The one-dimensional soft-Coulomb model of [Li–He]⁺

Four electrons on a continuous line repel by w(r) = 1/√(r² + 1), in atomic units. Fixed nuclei of charges 3 and 2 at x = −0.75 and 0.75 attract each with v(x) = −3/√((x + 0.75)² + 1) − 2/√((x − 0.75)² + 1). E is the lowest singlet, and E′ the lowest triplet. Nuclear repulsion is not included.

Bounds, including those on v, orbital energies and Onsager's cost, are rounded outwards (lower ones down, upper ones up). Gaps and the percentage recovered come from the printed numbers.

Cutting the line at ±13 with Neumann conditions can only lower E, and v ≥ −0.390 outside. With one, two, three or four electrons out there, their repulsion dropped and the rest bounded as below, the energy is at least −8.027 − 0.390 = −8.417, −6.488 − 2 × 0.390 = −7.268, −3.628 − 3 × 0.390 = −4.798 or −4 × 0.390 = −1.560. So a lower bound for |x| < 13 holds on the whole line, up to −8.417.

At the nuclei, v(−0.75) = −3 − 2/√3.25 = −4.109 and v(0.75) = −3/√3.25 − 2 = −3.664. Inside the cuts, orbitals 1 to 4 have energies of at least −3.628, −2.689, −1.890, −1.370. Dropping w gives E ≥ −2 × 3.628 − 2 × 2.689 = −12.634.

Onsager: w is positive definite, so the four electrons with countercharges 1.8 and 1.5 at −0.75 and 0.75 have energy ≥ 0, self-terms included. In place of their repulsion, v becomes −1.2/√((x + 0.75)² + 1) − 0.5/√((x − 0.75)² + 1), at a cost of ½(4 + 1.8² + 1.5²)w(0) + 2.7w(1.5) ≤ 6.243. The new levels inside the cuts give E ≥ −2 × 1.141 − 2 × 0.638 − 6.243 = −9.801, recovering 78% of w's effect (about 3.65).

A preliminary trial state gives E ≤ −8.98. Bazley's inequality w ≥ P[P(w + c)⁻¹P]⁻¹P − c holds for any projection P and shift c > 0. If P keeps the orbital products with energy under the cutoff −8.98 + 6c, all others stay at or above −8.98, and a finite matrix gives the bound. Projected singly, the pairs in the orbitals (1,1,2,2), even or odd under exchange, would trade means for harmonic means:
pair | number | ⟨w⟩ | 1/⟨1/(w + 0.1)⟩ − 0.1
(1,1) even | 1 | 0.784 | 0.738
(1,2) odd | 3 | 0.657 − 0.109 ≈ 0.548 | 0.508
(1,2) even | 1 | 0.657 + 0.109 ≈ 0.766 | 0.712
(2,2) even | 1 | 0.629 | 0.536
First order is about −12.634 + 0.784 + 3 × 0.548 + 0.766 + 0.629 ≈ −8.811. The cutoff −8.38 keeps 100 singlets and gives −9.004. The best trial state's main configurations in the first eight orbitals have these uncertified weights.
orbitals | energy | in that matrix's lowest state | in the best trial state
(1,1,2,2) | −2 × 3.628 − 2 × 2.689 = −12.634 | 0.8616 | 0.8566
(1,1,2,4) | −2 × 3.628 − 2.689 − 1.370 = −11.315 | 0.0955 | 0.0983
(1,2,2,3) | −3.628 − 2 × 2.689 − 1.890 = −10.896 | 0.0311 | 0.0321
(1,1,3,3) | −2 × 3.628 − 2 × 1.890 = −11.036 | 0.0090 | 0.0094
(1,1,2,3) | −2 × 3.628 − 2.689 − 1.890 = −11.835 | 0.0010 | 0.0010
(1,1,4,4) | −2 × 3.628 − 2 × 1.370 = −9.996 | 0.0006 | 0.0006
(1,2,3,4) | −3.628 − 2.689 − 1.890 − 1.370 = −9.577 | 0.0003 | 0.0004
all others | – | 0.0009 | 0.0016

Rayleigh–Ritz with walls at ±13 gives upper bounds, and gaps are relative to w's effect, 3.65.
c | cutoff | Neumann states | lower | upper | gap | time
0.1 | −8.38 | 100 | −9.004 | −8.986 | 0.49% | 0.32 s
0.3 | −7.18 | 296 | −8.9936 | −8.9874 | 0.17% | 0.58 s
0.5 | −5.98 | 730 | −8.9907 | −8.9878 | 0.079% | 1.0 s
At the fixed cutoff −7.18, c = 0.015 gives −8.9973, c = 0.15 gives −8.9950, c = 0.3 gives −8.9936 and c = 0.33 gives only the omitted states' −7.18 − 6 × 0.33 = −9.16. Altogether −8.9907 ≤ E ≤ −8.9878.

The same method encloses the other state.
state | bound without w (inside the cuts) | main orbitals and weight | lower | upper | minus E
lowest triplet | −11.835 | (1,1,2,3), 75% | −8.5841 | −8.5814 | [0.4037, 0.4093]

Moving the two nuclei gives:
distance | nuclear repulsion | that plus E | E′ − E
0.5 | 6w(0.5) = 5.3666 | [−4.2152, −4.2115] | [0.3430, 0.3549]
1 | 6w(1) = 4.2426 | [−5.0853, −5.0820] | [0.3706, 0.3810]
1.5 | 6w(1.5) = 3.328201 | [−5.6625, −5.6595] | [0.4037, 0.4093]
2 | 6w(2) = 2.6833 | [−5.9574, −5.9518] | [0.4212, 0.4324]
3 | 6w(3) = 1.8974 | [−6.1373, −6.1326] | [0.4144, 0.4274]
The total falls at each step outwards.